Be₂⁶⁺ at a bond length of 0.28: a lower bound from the local energy of a Jastrow function, built term by term from a shortlist

Two electrons move around these fixed nuclei, with positions (x, y, z) in bohr:
  1: charge 4 at (0, 0, −0.14)
  2: charge 4 at (0, 0, 0.14)
E is the ground-state energy. In atomic units, without the constant repulsion between the nuclei, H = −∇²/2 + V, where ∇ acts on the coordinates of both electrons, u is the distance between them, and V is 1/u plus the sum over electrons and nuclei of −(charge)/(distance). Write Δ for ∇².
A variational calculation with many Gaussians gives −41.387, a little above E (computed). The task is to prove a lower bound without a basis set.

Terms that are alike share a coefficient, and are written as sums:
  Σ is over all the nuclei
  Σ_K is over the pair (1, 2), 0.28 apart
Inside a sum, a is an electron's distance from the first nucleus and b from the second. So |∇a| = 1 and Δa = 2/a, and c = ∇a·∇b is the cosine of the angle between the directions to the two nuclei. Also r² = x² + y² + z². A term for one electron stands for its sum over both.
Terms for both electrons depend on u and, inside a sum, on the electrons' distances a₁ and a₂ from the nucleus, on Hylleraas's coordinates s = a₁ + a₂ and t = a₁ − a₂, and on the scalar product h of their positions measured from it. In those terms p = a₁a₂, and c is instead h/p, the cosine of the angle between the electrons. Then
  |∇s|² = 2, |∇t|² = 2, |∇u|² = 2, |∇h|² = (s² + t²)/2, ∇s·∇t = 0, ∇s·∇u = s(1 − c)/u, ∇s·∇h = sc, ∇t·∇u = t(1 + c)/u, ∇t·∇h = −tc, ∇u·∇h = −u, Δs = 2s/p, Δt = −2t/p, Δu = 4/u, Δh = 0.
They may also use v = z/√(0.05 + r²), with a subscript for the electron.

The local energy of φ = exp(−S) is
  W = Hφ/φ = V + ΔS/2 − |∇S|²/2.
For any state ψ, integration by parts gives ⟨ψ|H − W|ψ⟩ = ∫|∇ψ − ψ∇φ/φ|²/2 ≥ 0, so E ≥ inf W (Barta's inequality). Here S must be finite inside the region. It may have cusps, but no kink across a surface, which would add a delta function to W. W is concave in the coefficients of S, so optimizing them is a convex problem with one constraint for each configuration, and only a few constraints are active. Adding a multiple of f to S changes W at the rate Δf/2 − ∇S·∇f. It can raise the best bound by at most its coefficient times the sum of these rates, weighted by the active constraints' Lagrange multipliers. Limits are for ε → 0⁺. Where W diverges, the constraint is that its leading coefficient is not negative, and the rates are those of that coefficient. The rates use the printed coefficients. Multipliers and optimized values are only computed. The multipliers add up to 1, apart from those where W diverges, and negligible ones are left out. “Proved” means that W ≥ the bound was verified for all configurations by interval arithmetic on boxes, with 1/r as a coordinate far away, and with each pole bounded through its coefficient. In six dimensions that is costly, so only the last S is proved. To keep it affordable, the optimization holds the coefficient of each pole at a nucleus above 0.048, and that of 1/u above 0.15. The proved bound is rounded down, and the gaps and the final percentage come from the printed energies.

Start with S = α Σ(a), a product of orbitals on all the nuclei. W's poles at the nuclei must not be negative, so α ≥ 4. But far away all the ∇a are parallel, so |∇S|² tends to at least 128, and the best bound is only −64. S needs each cusp only near its own nucleus.

The first new term comes from a scan of logarithms and reciprocals of sums over the nuclei, with constants sized from the charges and the variational calculation. Every candidate in turn is added, with all the coefficients roughly optimized, and one is picked by how much of the gap to the computed E it closes, with a penalty for its length. The other candidates shown are sampled afterwards, favouring those that gain, but leaving out any that beat it or nearly tie.

Round 1. About 20 candidates are tried for a term βf, including these:
  f = ln(Σ(exp(−5a))), for which, with m for the sum, ∇m = Σ((−5 exp(−5a))∇a), Δm = Σ((25 − 10/a) exp(−5a)) and Δf = Δm/m − |∇m|²/m².
  f = ln(Σ(1/(0.2 + a²))), for which, with m for the sum, ∇m = Σ((−2a/(0.2 + a²)²)∇a), Δm = Σ(8a²/(0.2 + a²)³ − 6/(0.2 + a²)²) and Δf = Δm/m − |∇m|²/m².
  f = ln(Σ(exp(−3a))), for which, with m for the sum, ∇m = Σ((−3 exp(−3a))∇a), Δm = Σ((9 − 6/a) exp(−3a)) and Δf = Δm/m − |∇m|²/m².
  f = ln(Σ(exp(−8a))), for which, with m for the sum, ∇m = Σ((−8 exp(−8a))∇a), Δm = Σ((64 − 16/a) exp(−8a)) and Δf = Δm/m − |∇m|²/m².
With all the coefficients optimized again:
  f | best β | bound
  ln(Σ(exp(−5a))) | −0.69 | −43.7
  ln(Σ(1/(0.2 + a²))) | no gain (meaning under about 1% of what is left to gain)
  ln(Σ(exp(−3a))) | −1.8 | −43.5
  ln(Σ(exp(−8a))) | −0.31 | −44.5
Keep ln(Σ(exp(−3a))), so that S = α Σ(a) + β ln(Σ(exp(−3a))).
Refined further, the optimum has β ≈ −1.81 and α ≈ 0.304, and before rounding gives inf W ≈ −43.48 (computed), which leaves a gap of 2.1 to the computed E.
At the optimum, the active constraint is:
  (1) electron 1 at (−0.154, 0.001, 0.155), 0.15 from nucleus 2; electron 2 at (0.154, 0, −0.155), 0.15 from nucleus 1; u ≈ 0.44: multiplier 1

Later terms often gain nothing until others are there, so a larger search, which is not shown, first makes a shortlist. From about 140 simple terms, sized in the same way, it adds many to S, picking each to reduce the mean square of W's shortfall below a goal near the computed E. It then drops the least useful of them until eight are left, and repeats the adding and dropping twice more.
The later rounds go back to the S of round 1, and only decide in what order to add these terms, and when to stop. Each optimizes roughly with every unused one, then fully with the three that look best, and keeps the best of those. Their pairs are tried too, and the best pair is kept instead if it does clearly better and none of the three gains much alone. Only then are the pairs shown, without near-ties. A few other terms are drawn at random for comparison. They are never kept, and are left out if they nearly tie with the best of the three, or beat it.

Round 2. The shortlist has eight candidates for a term γf, and these look best:
  f = Σ(ln(1 + s + u)), Δf = Σ(4/(u(1 + s + u)) + 2s/(p(1 + s + u)) − 4/(1 + s + u)² − 2s(1 − c)/(u(1 + s + u)²)).
  f = Σ(t²/(0.3 + u)²), Δf = Σ(4/(0.3 + u)² − 4t²/(p(0.3 + u)²) − 8t²(2 + c)/(u(0.3 + u)³) + 12t²/(0.3 + u)⁴).
  f = u/(0.5 + u), Δf = 4/(u(0.5 + u)) − 8/(0.5 + u)² + 4u/(0.5 + u)³.
Others, for comparison:
  f = Σ(u²/(0.5 + s)), Δf = Σ(12/(0.5 + s) − 4s(1 − c)/(0.5 + s)² − 2su²/(p(0.5 + s)²) + 4u²/(0.5 + s)³).
  f = u/(0.3 + u), Δf = 4/(u(0.3 + u)) − 8/(0.3 + u)² + 4u/(0.3 + u)³.
  f = Σ(u²/(0.2 + s)), Δf = Σ(12/(0.2 + s) − 4s(1 − c)/(0.2 + s)² − 2su²/(p(0.2 + s)²) + 4u²/(0.2 + s)³).
With all the coefficients optimized again:
  f | rate at (1) | best γ | bound
  Σ(ln(1 + s + u)) | −7.7 | −0.14 | −42.55
  Σ(t²/(0.3 + u)²) | 6.1 | 0.051 | −43.18
  u/(0.5 + u) | −4.4 | −0.21 | −42.56
  Σ(u²/(0.5 + s)) | −8.2 | −0.075 | −43.02
  u/(0.3 + u) | −4.6 | −0.13 | −42.90
  Σ(u²/(0.2 + s)) | −13 | −0.051 | −43.00
Keep Σ(ln(1 + s + u)), so that S = α Σ(a) + β ln(Σ(exp(−3a))) + γ Σ(ln(1 + s + u)).
Refined further, the optimum has γ ≈ −0.136, β ≈ −1.85 and α ≈ 0.353, and before rounding gives inf W ≈ −42.55 (computed), which leaves a gap of 1.2.
At the optimum, the active constraints are:
  (1) electron 1 at (0.143, 0.001, 0.154), 0.14 from nucleus 2; electron 2 at (0.143, 0, −0.154), 0.14 from nucleus 1; u ≈ 0.31: multiplier 0.8
  (2) electron 1 at (−0.22, 0, 0), 0.26 from nuclei 1 and 2; electron 2 at (0.22, 0, 0), 0.26 from nuclei 1 and 2; u ≈ 0.44: multiplier 0.11
  (3) electron 1 at (0.19, 0.09, 0), 0.25 from nuclei 1 and 2; electron 2 at (1/ε, 0, 0.1/ε), far away: multiplier 0.09

Round 3. The shortlist has seven candidates for a term δf, and these look best:
  f = (v₁ − v₂)²/(0.3 + u).
  f = Σ(1/(0.01 + a²)), Δf = Σ(8a²/(0.01 + a²)³ − 6/(0.01 + a²)²).
  f = Σ_K(ln(0.1 + ab)), Δf = Σ_K(2a/(b(0.1 + ab)) + 2b/(a(0.1 + ab)) + 2c/(0.1 + ab) − a²/(0.1 + ab)² − b²/(0.1 + ab)² − 2abc/(0.1 + ab)²).
Others, for comparison:
  f = Σ_K(ab/(a + b)), Δf = Σ_K(2a/(b(a + b)) + 2b/(a(a + b)) + 2c/(a + b) − 2a(2 + c)/(a + b)² − 2b(2 + c)/(a + b)² + 4ab(1 + c)/(a + b)³).
  f = Σ(ln(0.2 + a)), Δf = Σ(2/(a(0.2 + a)) − 1/(0.2 + a)²).
  f = z²/(0.05 + r²)², Δf = 2/(0.05 + r²)² − 28z²/(0.05 + r²)³ + 24r²z²/(0.05 + r²)⁴.
With all the coefficients optimized again:
  f | rates at (1), (2), (3) | weighted sum | best δ | bound
  (v₁ − v₂)²/(0.3 + u) | −77, 27, 0 | −59 | −0.0025 | −42.41
  Σ(1/(0.01 + a²)) | 2900, 1800, 970 | 2600 | 0.000066 | −42.39
  Σ_K(ln(0.1 + ab)) | 5.6, −4.3, −2.1 | 3.8 | 0.12 | −42.38
  Σ_K(ab/(a + b)) | 0.19, −1.5, −3.9 | −0.36 | −0.071 | −42.52
  Σ(ln(0.2 + a)) | −4.8, −13, −6.5 | −5.9 | −0.010 | −42.50
  z²/(0.05 + r²)² | −170, 210, 110 | −100 | −0.00060 | −42.48
Keep Σ_K(ln(0.1 + ab)), so that S = α Σ(a) + β ln(Σ(exp(−3a))) + γ Σ(ln(1 + s + u)) + δ Σ_K(ln(0.1 + ab)).
Refined further, the optimum has δ ≈ 0.123, γ ≈ −0.196, β ≈ −1.56 and α ≈ 0.628, and before rounding gives inf W ≈ −42.38 (computed), which leaves a gap of 0.99.
At the optimum, the active constraints are:
  (1) electron 1 at (0.129, 0, −0.126), 0.13 from nucleus 1; electron 2 at (0.207, 0, 0.218), 0.22 from nucleus 2; u ≈ 0.35: multiplier 0.9
  (2) electron 1 at (0.17, 0, −0.2), 0.18 from nucleus 1; electron 2 at (0.17, 0, 0.2), 0.18 from nucleus 2; u ≈ 0.40: multiplier 0.08
  (3) electron 1 at (0, 0, −0.08), 0.060 from nucleus 1; electron 2 at (0, 0, 0.08), 0.060 from nucleus 2; u ≈ 0.16: multiplier 0.02

Round 4. The shortlist has six candidates for a term ηf, and these look best:
  f = (v₁ − v₂)²/(0.3 + u).
  f = Σ(1/(0.01 + a²)).
  f = Σ(t²u/(0.2 + s)³), Δf = Σ(4t²(2 + c)/(u(0.2 + s)³) + 4u/(0.2 + s)³ − 4t²u/(p(0.2 + s)³) + 6st²(c − 1)/(u(0.2 + s)⁴) − 6st²u/(p(0.2 + s)⁴) + 24t²u/(0.2 + s)⁵).
Others, for comparison:
  f = Σ(t²u/(1 + s)³), Δf = Σ(4t²(2 + c)/(u(1 + s)³) + 4u/(1 + s)³ − 4t²u/(p(1 + s)³) + 6st²(c − 1)/(u(1 + s)⁴) − 6st²u/(p(1 + s)⁴) + 24t²u/(1 + s)⁵).
  f = Σ(u³/(0.5 + s)³), Δf = Σ(24u/(0.5 + s)³ − 18su(1 − c)/(0.5 + s)⁴ − 6su³/(p(0.5 + s)⁴) + 24u³/(0.5 + s)⁵).
With all the coefficients optimized again:
  f | rates at (1), (2), (3) | weighted sum | best η | bound
  (v₁ − v₂)²/(0.3 + u) | −58, −62, −59 | −58 | −0.0069 | −42.11
  Σ(1/(0.01 + a²)) | 2200, 2600, −19000 | 1800 | 0.00010 | −42.26
  Σ(t²u/(0.2 + s)³) | 4.0, 3.9, 10 | 4.1 | 0.042 | −42.26
  Σ(t²u/(1 + s)³) | 0.33, 0.34, 0.69 | 0.34 | 0.31 | −42.29
  Σ(u³/(0.5 + s)³) | 3.6, 2.0, 8.0 | 3.6 | 0.050 | −42.24
Keep (v₁ − v₂)²/(0.3 + u), so that S = α Σ(a) + β ln(Σ(exp(−3a))) + γ Σ(ln(1 + s + u)) + δ Σ_K(ln(0.1 + ab)) + η(v₁ − v₂)²/(0.3 + u).
Refined further, the optimum has η ≈ −0.00712, δ ≈ 0.122, γ ≈ −0.15, β ≈ −1.55 and α ≈ 0.599, and before rounding gives inf W ≈ −42.11 (computed), which leaves a gap of 0.72.
At the optimum, the active constraints are:
  (1) electron 1 at (0.095, 0, 0.092), 0.11 from nucleus 2; electron 2 at (0.415, 0, −0.019), 0.43 from nucleus 1; u ≈ 0.34: multiplier 0.6
  (2) electron 1 at (−0.16, 0.17, 0.18), 0.24 from nucleus 2; electron 2 at (0.23, 0, −0.18), 0.23 from nucleus 1; u ≈ 0.56: multiplier 0.4
  (3) electron 1 at (ε², 0, 0.14), on nucleus 2; electron 2 at (0.9ε, 0, 0.14 − 0.5ε), on nucleus 2; u → 0: ε²W → α − 2.1β + γ + 2.8δ − 4 (to three digits), multiplier 1.7

Round 5. The shortlist has five candidates for a term ζf, and these look best:
  f = Σ(t²u/(0.2 + s)³).
  f = u/(0.5 + u).
  f = Σ(t²/(0.3 + u)²).
Others, for comparison:
  f = Σ(ln(1 + s)), Δf = Σ(2s/(p(1 + s)) − 2/(1 + s)²).
  f = Σ(ln(0.2 + s)), Δf = Σ(2s/(p(0.2 + s)) − 2/(0.2 + s)²).
With all the coefficients optimized again:
  f | rates at (1), (2), (3) | weighted sum | best ζ | bound
  Σ(t²u/(0.2 + s)³) | 3.1, 3.6, 0 | 3.3 | 0.021 | −42.05
  u/(0.5 + u) | 1.4, −3.8, 0 | −0.68 | −0.16 | −42.06
  Σ(t²/(0.3 + u)²) | −22, 5.6, 0 | −11 | −0.013 | −42.02
  Σ(ln(1 + s)) | 0.34, −5.0, 1.0 | −0.096 | no gain
  Σ(ln(0.2 + s)) | −0.66, −11, 5.0 | 3.7 | 0.0047 | −42.10
Keep Σ(t²/(0.3 + u)²), so that S = α Σ(a) + β ln(Σ(exp(−3a))) + γ Σ(ln(1 + s + u)) + δ Σ_K(ln(0.1 + ab)) + η(v₁ − v₂)²/(0.3 + u) + ζ Σ(t²/(0.3 + u)²).
Refined further, the optimum has ζ ≈ −0.0133, η ≈ −0.00836, δ ≈ 0.143, γ ≈ −0.186, β ≈ −1.53 and α ≈ 0.62, and before rounding gives inf W ≈ −42.02 (computed), which leaves a gap of 0.63.
At the optimum, the active constraints are:
  (1) electron 1 at (0.11, 0.2, 0.2), 0.24 from nucleus 2; electron 2 at (0.23, 0, −0.2), 0.24 from nucleus 1; u ≈ 0.46: multiplier 0.41
  (2) electron 1 at (−0.03, 0.24, 0), 0.28 from nuclei 1 and 2; electron 2 at (0.24, 0, 0), 0.28 from nuclei 1 and 2; u ≈ 0.36: multiplier 0.33
  (3) electron 1 at (0.087, 0, 0.065), 0.11 from nucleus 2; electron 2 at (0.338, 0, −0.064), 0.35 from nucleus 1; u ≈ 0.28: multiplier 0.24
  (4) electron 1 at (0, 0, 0.07), 0.070 from nucleus 2; electron 2 at (0, 0, −0.07), 0.070 from nucleus 1; u ≈ 0.14: multiplier 0.02
  (5) electron 1 at (ε², 0, 0.14), on nucleus 2; electron 2 at (ε, 0, 0.14 − 0.3ε), on nucleus 2; u → 0: ε²W → α − 2.1β + γ + 2.8δ − 4 (to three digits), multiplier 2.5

Round 6. The shortlist has four candidates for a term κf, and these look best:
  f = Σ(t²u/(0.2 + s)³).
  f = Σ(1/(0.1 + a²)), Δf = Σ(8a²/(0.1 + a²)³ − 6/(0.1 + a²)²).
  f = u/(0.5 + u).
Others, for comparison:
  f = Σ(t²/((0.3 + s)²(0.3 + u))).
  f = Σ(t²/(0.5 + s + u)²), Δf = Σ(4/(0.5 + s + u)² − 4t²/(p(0.5 + s + u)²) − 8t²(2 + c)/(u(0.5 + s + u)³) − 4st²/(p(0.5 + s + u)³) + 12st²(1 − c)/(u(0.5 + s + u)⁴) + 24t²/(0.5 + s + u)⁴).
With all the coefficients optimized again:
  f | rates at (1), (2), (3), (4), (5) | weighted sum | best κ | bound
  Σ(t²u/(0.2 + s)³) | 3.4, 3.3, 3.8, 13, 0 | 3.7 | 0.038 | −41.90
  Σ(1/(0.1 + a²)) | 190, 150, −84, −700, 0 | 93 | 0.0017 | −41.92
  u/(0.5 + u) | −2.7, −2.9, 2.3, 17, 0 | −1.2 | −0.11 | −41.92
  Σ(t²/((0.3 + s)²(0.3 + u))) | 6.2, 8.2, −11, −35, 0 | 1.9 | 0.011 | −42.01
  Σ(t²/(0.5 + s + u)²) | 1.4, 2.0, −2.6, −5.5, 0 | 0.5 | 0.17 | −41.97
Keep Σ(t²u/(0.2 + s)³), so that S = α Σ(a) + β ln(Σ(exp(−3a))) + γ Σ(ln(1 + s + u)) + δ Σ_K(ln(0.1 + ab)) + η(v₁ − v₂)²/(0.3 + u) + ζ Σ(t²/(0.3 + u)²) + κ Σ(t²u/(0.2 + s)³).
Refined further, the optimum has κ ≈ 0.0376, ζ ≈ −0.0175, η ≈ −0.00718, δ ≈ 0.144, γ ≈ −0.199, β ≈ −1.54 and α ≈ 0.611, and before rounding gives inf W ≈ −41.9 (computed), which leaves a gap of 0.51.
At the optimum, the active constraints are:
  (1) electron 1 at (0.22, 0, 0.22), 0.23 from nucleus 2; electron 2 at (0.22, 0, −0.22), 0.23 from nucleus 1; u ≈ 0.44: multiplier 0.5
  (2) electron 1 at (0.04, 0.104, 0), 0.18 from nuclei 1 and 2; electron 2 at (0.308, 0, 0), 0.34 from nuclei 1 and 2; u ≈ 0.29: multiplier 0.5
  (3) electron 1 at (ε, 0, 0.14), on nucleus 2; electron 2 at (0.05, 0, −0.12), 0.054 from nucleus 1; u ≈ 0.26: εW → α − 2.1β + 0.654γ + 2.8δ − 1.66ζ − 2.59κ − 4 (to three digits), multiplier 1.2
  (4) electron 1 at (ε², 0, 0.14), on nucleus 2; electron 2 at (ε, 0, 0.14 − 0.3ε), on nucleus 2; u → 0: ε²W → α − 2.1β + γ + 2.8δ − 4 (to three digits), multiplier 1.6

Round 7. The shortlist has three candidates for a term νf:
  f = Σ(1/(0.1 + a²)).
  f = Σ(1/(0.01 + a²)).
  f = u/(0.5 + u).
Others, for comparison:
  f = Σ(t²/(0.5 + s)³), Δf = Σ(4/(0.5 + s)³ − 4t²/(p(0.5 + s)³) − 6st²/(p(0.5 + s)⁴) + 24t²/(0.5 + s)⁵).
  f = Σ(t²/(1 + s + u)), Δf = Σ(4/(1 + s + u) − 4t²/(p(1 + s + u)) − 4t²(2 + c)/(u(1 + s + u)²) − 2st²/(p(1 + s + u)²) + 4st²(1 − c)/(u(1 + s + u)³) + 8t²/(1 + s + u)³).
With all the coefficients optimized again:
  f | rates at (1), (2), (3), (4) | weighted sum | best ν | bound
  Σ(1/(0.1 + a²)) | 190, −32, 0, 0 | 79 | 0.0020 | −41.78
  Σ(1/(0.01 + a²)) | 1700, 1500, 0, 0 | 1600 | 0.000020 | −41.89
  u/(0.5 + u) | −2.1, −0.26, 0, 0 | −1.2 | −0.11 | −41.81
  Σ(t²/(0.5 + s)³) | 2.76, 1.05, −1.80, 0 | −0.26 | no gain
  Σ(t²/(1 + s + u)) | 1.4, 0.23, −0.38, 0 | 0.36 | 0.11 | −41.87
Keep Σ(1/(0.1 + a²)), so that S = α Σ(a) + β ln(Σ(exp(−3a))) + γ Σ(ln(1 + s + u)) + δ Σ_K(ln(0.1 + ab)) + η(v₁ − v₂)²/(0.3 + u) + ζ Σ(t²/(0.3 + u)²) + κ Σ(t²u/(0.2 + s)³) + ν Σ(1/(0.1 + a²)).
Refined further, the optimum has ν ≈ 0.00205, κ ≈ 0.0418, ζ ≈ −0.0209, η ≈ −0.00773, δ ≈ 0.124, γ ≈ −0.194, β ≈ −1.54 and α ≈ 0.679, and before rounding gives inf W ≈ −41.78 (computed), which leaves a gap of 0.39.
At the optimum, the active constraints are:
  (1) electron 1 at (0.072, 0.095, 0.126), 0.12 from nucleus 2; electron 2 at (0.401, 0, −0.03), 0.42 from nucleus 1; u ≈ 0.38: multiplier 0.43
  (2) electron 1 at (0.18, 0, 0.27), 0.22 from nucleus 2; electron 2 at (0.18, 0, −0.27), 0.22 from nucleus 1; u ≈ 0.54: multiplier 0.26
  (3) electron 1 at (−0.05, 0.1, 0), 0.18 from nuclei 1 and 2; electron 2 at (0.11, 0, 0), 0.18 from nuclei 1 and 2; u ≈ 0.19: multiplier 0.21
  (4) electron 1 at (0.03, 0, 0.25), 0.11 from nucleus 2; electron 2 at (0.44, 0, 0.26), 0.46 from nucleus 2; u ≈ 0.41: multiplier 0.1
  (5) electron 1 at (ε, 0, 0.14), on nucleus 2; electron 2 at (0.26, 0, 0.27), 0.29 from nucleus 2; u ≈ 0.29: εW → α − 2.1β + 0.632γ + 2.8δ − 1.67ζ − 2.7κ − 4 (to three digits), multiplier 1.1

Round 8. The shortlist has two candidates for a term τf:
  f = u/(0.5 + u).
  f = Σ(1/(0.01 + a²)).
Others, for comparison:
  f = z²/(0.01 + r²)², Δf = 2/(0.01 + r²)² − 28z²/(0.01 + r²)³ + 24r²z²/(0.01 + r²)⁴.
  f = Σ(u²/(0.2 + s + u)²), Δf = Σ(12/(0.2 + s + u)² − 8s(1 − c)/(0.2 + s + u)³ − 24u/(0.2 + s + u)³ − 4su²/(p(0.2 + s + u)³) + 12su(1 − c)/(0.2 + s + u)⁴ + 24u²/(0.2 + s + u)⁴).
  f = 1/(0.01 + r²), Δf = 8r²/(0.01 + r²)³ − 6/(0.01 + r²)².
With all the coefficients optimized again:
  f | rates at (1), (2), (3), (4), (5) | weighted sum | best τ | bound
  u/(0.5 + u) | −0.64, −3.0, 2.0, −0.60, 0 | −0.70 | −0.11 | −41.74
  Σ(1/(0.01 + a²)) | 1300, 1900, 1900, 1700, 0 | 1600 | 0.000036 | −41.73
  z²/(0.01 + r²)² | −75, 230, 4000, 56, 0 | 870 | 0.000022 | −41.77
  Σ(u²/(0.2 + s + u)²) | 1.4, −1.5, 2.8, 1.8, −0.35 | 0.60 | 0.053 | −41.76
  1/(0.01 + r²) | 1100, 660, −73, 750, 0 | 700 | 0.0000073 | −41.78
Keep Σ(1/(0.01 + a²)), so that S = α Σ(a) + β ln(Σ(exp(−3a))) + γ Σ(ln(1 + s + u)) + δ Σ_K(ln(0.1 + ab)) + η(v₁ − v₂)²/(0.3 + u) + ζ Σ(t²/(0.3 + u)²) + κ Σ(t²u/(0.2 + s)³) + ν Σ(1/(0.1 + a²)) + τ Σ(1/(0.01 + a²)).
Refined further, the optimum has τ ≈ 0.0000369, ν ≈ 0.00201, κ ≈ 0.0465, ζ ≈ −0.0248, η ≈ −0.0076, δ ≈ 0.115, γ ≈ −0.2, β ≈ −1.56 and α ≈ 0.672, and before rounding gives inf W ≈ −41.73 (computed), which leaves a gap of 0.34.
At the optimum, the active constraints are:
  (1) electron 1 at (0.22, 0, 0.25), 0.25 from nucleus 2; electron 2 at (0.22, 0, −0.25), 0.25 from nucleus 1; u ≈ 0.50: multiplier 0.29
  (2) electron 1 at (0.03, 0.06, 0.13), 0.068 from nucleus 2; electron 2 at (0.41, 0, 0.01), 0.43 from nucleus 2; u ≈ 0.40: multiplier 0.25
  (3) electron 1 at (−0.01, 0.13, 0), 0.19 from nuclei 1 and 2; electron 2 at (0.13, 0, 0), 0.19 from nuclei 1 and 2; u ≈ 0.19: multiplier 0.25
  (4) electron 1 at (0.07, 0.08, 0.19), 0.12 from nucleus 2; electron 2 at (0.44, 0, 0.04), 0.45 from nucleus 2; u ≈ 0.41: multiplier 0.15
  (5) electron 1 at (0.04, 0, 0.25), 0.12 from nucleus 2; electron 2 at (0.46, 0, 0.22), 0.47 from nucleus 2; u ≈ 0.42: multiplier 0.06
  (6) electron 1 at (ε, 0, 0.14), on nucleus 2; electron 2 at (0.19, 0, −0.11), 0.19 from nucleus 1; u ≈ 0.31: εW → α − 2.1β + 0.614γ + 2.8δ − 1.67ζ − 2.78κ − 4 (to three digits), multiplier 0.13

Round 9. The shortlist has one candidate for a term ξf:
  f = u/(0.5 + u).
Others, for comparison:
  f = z²/(0.01 + r²)².
  f = Σ_K(ln(0.1 + (a − b)²)), Δf = Σ_K(4(a − b)/(a(0.1 + (a − b)²)) − 4(a − b)/(b(0.1 + (a − b)²)) + 4(1 − c)/(0.1 + (a − b)²) + 8(a − b)²(c − 1)/(0.1 + (a − b)²)²).
With all the coefficients optimized again:
  f | rates at (1), (2), (3), (4), (5), (6) | weighted sum | best ξ | bound
  u/(0.5 + u) | −2.6, −0.96, 2.2, −0.95, −0.74, 0 | −0.63 | −0.099 | −41.69
  z²/(0.01 + r²)² | 220, −1500, 2800, 5.0, 61, 0 | 390 | no gain
  Σ_K(ln(0.1 + (a − b)²)) | −6.5, −19, 43, −10, −18, −3.1 | 1.1 | no gain
Keep u/(0.5 + u), so that S = α Σ(a) + β ln(Σ(exp(−3a))) + γ Σ(ln(1 + s + u)) + δ Σ_K(ln(0.1 + ab)) + η(v₁ − v₂)²/(0.3 + u) + ζ Σ(t²/(0.3 + u)²) + κ Σ(t²u/(0.2 + s)³) + ν Σ(1/(0.1 + a²)) + τ Σ(1/(0.01 + a²)) + ξu/(0.5 + u).
Refined further, the optimum has ξ ≈ −0.0998, τ ≈ 0.0000416, ν ≈ 0.00191, κ ≈ 0.0412, ζ ≈ −0.023, η ≈ −0.00772, δ ≈ 0.104, γ ≈ −0.137, β ≈ −1.58 and α ≈ 0.619, and before rounding gives inf W ≈ −41.69 (computed), which leaves a gap of 0.30.

With the coefficients rounded one at a time, optimizing the rest again, and with room left for the interval arithmetic,
  S = 0.62 Σ(a) − 1.585 ln(Σ(exp(−3a))) − 0.135 Σ(ln(1 + s + u)) + 0.1 Σ_K(ln(0.1 + ab)) − 0.008(v₁ − v₂)²/(0.3 + u) − 0.023 Σ(t²/(0.3 + u)²) + 0.04 Σ(t²u/(0.2 + s)³) + 0.002 Σ(1/(0.1 + a²)) + 0.00004 Σ(1/(0.01 + a²)) − 0.1u/(0.5 + u)
is proved to give E ≥ −41.73. Without the electrons' repulsion the energy would be −44.69 (computed), so the bound recovers about 90% of what the repulsion adds.